The one-dimensional exponential model of [H–He–H]²⁺

Two electrons on a continuous line repel by w(r) = exp(−r/3), in atomic units. Fixed nuclei of charges 1, 2 and 1 at x = −2.5, 0.5 and 2.5 attract each with v(x) = −exp(−|x + 2.5|/3) − 2 exp(−|x − 0.5|/3) − exp(−|x − 2.5|/3). E is the lowest triplet. Nuclear repulsion is not included.

Bounds, including those on v, orbital energies and Onsager's cost, are rounded outwards (lower ones down, upper ones up). Gaps and the percentage recovered come from the printed numbers.

Cutting the line at ±9 with Neumann conditions can only lower E, and v ≥ −0.254 outside. With one or two electrons out there, their repulsion dropped and the rest bounded as below, the energy is at least −2.372 − 0.254 = −2.626 or −2 × 0.254 = −0.508. So a lower bound for |x| < 9 holds on the whole line, up to −2.626.

At the nuclei, v(−2.5) = −1 − 2 exp(−1) − exp(−5/3) = −1.925, v(0.5) = −exp(−1) − 2 − exp(−2/3) = −2.881 and v(2.5) = −exp(−5/3) − 2 exp(−2/3) − 1 = −2.216. Inside the cuts, orbitals 1 to 4 have energies of at least −2.372, −1.835, −1.503, −1.109. Dropping w gives E ≥ −2.372 − 1.835 = −4.207.

Onsager: w is positive definite, so the two electrons with countercharges 0.5, 0.8 and 0.5 at −2.5, 0.5 and 2.5 have energy ≥ 0, self-terms included. In place of their repulsion, v becomes −0.5 exp(−|x + 2.5|/3) − 1.2 exp(−|x − 0.5|/3) − 0.5 exp(−|x − 2.5|/3), at a cost of ½(2 + 0.5² + 0.8² + 0.5²)w(0) + 0.4w(2) + 0.4w(3) + 0.25w(5) ≤ 1.970. The new levels inside the cuts give E ≥ −1.283 − 0.902 − 1.970 = −4.155, recovering 11% of w's effect (about 0.455).

A preliminary trial state gives E ≤ −3.75. Bazley's inequality w ≥ P[P(w + c)⁻¹P]⁻¹P − c holds for any projection P and shift c > 0. If P keeps the orbital products with energy under the cutoff −3.75 + c, all others stay at or above −3.75, and a finite matrix gives the bound. For the orbitals (1,2) alone, ⟨w⟩ ≈ 0.572 − 0.089 ≈ 0.483 would become 1/1.546 − 0.2 ≈ 0.447 at c = 0.2. The cutoff −3.55 keeps (1,2) and (1,3), where 1/(w + 0.2) ≈ [[1.546, −0.076], [−0.076, 1.639]]. From unrounded entries and orbital energies, H becomes [[−3.7575, 0.0301], [0.0301, −3.4620]], which gives −3.761. The best trial state's main configurations in the first eight orbitals have these uncertified weights.
orbitals | energy | in that matrix's lowest state | in the best trial state
(1,2) | −2.372 − 1.835 = −4.207 | 0.9899 | 0.9569
(2,3) | −1.835 − 1.503 = −3.338 | left out | 0.0193
(1,4) | −2.372 − 1.109 = −3.481 | left out | 0.0125
(1,3) | −2.372 − 1.503 = −3.875 | 0.0101 | 0.0104
(3,4) | −1.503 − 1.109 = −2.612 | left out | 0.0004
all others | – | under 0.0005 | 0.0005

Rayleigh–Ritz with walls at ±9 gives upper bounds, and gaps are relative to w's effect, 0.455.
c | cutoff | Neumann states | lower | upper | gap | time
0.2 | −3.55 | 2 | −3.761 | −3.726 | 7.7% | 20 ms
0.7 | −3.05 | 5 | −3.7526 | −3.7506 | 0.44% | 20 ms
1.5 | −2.25 | 15 | −3.75200 | −3.75158 | 0.092% | 20 ms
3 | −0.75 | 45 | −3.751887 | −3.751822 | 0.014% | 30 ms
10 | 6.25 | 228 | −3.7518679 | −3.7518653 | 0.00057% | 70 ms
So −3.7518679 ≤ E ≤ −3.7518653. The trial state has ⟨w⟩ ≈ 0.423 and largest natural occupations 0.999, 0.999, 0.001, 0.001, with 0.52, 0.91 and 0.57 electrons nearest to x = −2.5, 0.5 and 2.5.

Moving the three nuclei gives:
spacings | nuclear repulsion | that plus E
2, 1 | 2w(1) + 2w(2) + w(3) = 2.8278 | [−1.38949, −1.38948]
2.5, 1.5 | 2w(1.5) + 2w(2.5) + w(4) = 2.3459 | [−1.64178, −1.64177]
3, 2 | 2w(2) + 2w(3) + w(5) = 1.95146872 | [−1.8003992, −1.8003965]
3.5, 2.5 | 2w(2.5) + 2w(3.5) + w(6) = 1.6273 | [−1.89901, −1.89899]
4.5, 3.5 | 2w(3.5) + 2w(4.5) + w(8) = 1.1386 | [−1.99628, −1.99627]
The total falls at each step outwards.